The saturation field of a spin-(½, 1) Heisenberg strip with two sites, one pentagon and one hexagon per cell

Each cell n ∈ ℤ has spins aₙ and bₙ of lengths ½ and 1 (ħ = 1), and

H = H₀ − h Sᶻ_total, with H₀ = Σₙ [aₙ·bₙ + bₙ·aₙ₊₁ + aₙ·aₙ₊₂].

Bracket h_sat, the least h at which the polarized state is a ground state.

Upper bounds are rounded up.

The polarized state has ⟨H₀⟩ = 2 × 1/2 + 1/4 = 1.25 per cell. A magnon (one spin lowered by a step) of momentum k costs an eigenvalue of h + T, where the Hermitian matrix T has

T_aa = −3 + cos 2k, T_bb = −1, T_ab = 0.5√2 (1 + e^(−ik)).

With u = cos k, det(h + T) = h² + 2u²h − 5h − 2u² − u + 3. This is h(h − 3) at k = 0 and (h − 2)(h − 1) at k = π. Over all k, the largest root in h occurs at k ≈ 0.476π. Below it a magnon lowers the energy, so h_sat ≥ h₁ ≈ 4.313209.

For each spin let ν = s − Sᶻ and β = S⁺/√(2s). Then, summing the quadratic form over sites, H = const + β†(h + T)β + V, with

V = Σₙ [ν(aₙ)ν(bₙ) + ν(bₙ)ν(aₙ₊₁) + ν(aₙ)ν(aₙ₊₂) + (h − 1) ν(bₙ)(ν(bₙ) − 1)/2].

Every part is nonnegative at h₁, so h_sat = h₁ exactly.

For comparison, H is the sum of the translates of

K = (1/2) (a₁·b₁ + a₂·b₂ + b₁·a₂ + b₂·a₃) + a₁·a₃ − h[(1/3) (aᶻ₁ + aᶻ₂ + aᶻ₃) + (1/2) (bᶻ₁ + bᶻ₂)],

whose polarized state lies below all its states with 1, 2, 3 and 4 magnons beyond h ≈ 4.703, 4.068, 2.608 and 1.704 respectively (no larger number needs more than the highest of these), so h_sat ≤ 4.703. Adding to K the best terms that cancel between translates gives 4.31321.

With coupling g on aₙ·aₙ₊₂, the cluster a₁…a₄ confirms each h₁ as h_sat to 0.00001:

g | h₁ | reached at
−1 | 3 | k = 0
0.25 | 3.0922 | k ≈ 0.341π
0.5 | 3.4498 | k ≈ 0.435π
1.5 | 5.2405 | k ≈ 0.487π
2 | 6.1948 | k ≈ 0.492π
3 | 8.1409 | k ≈ 0.496π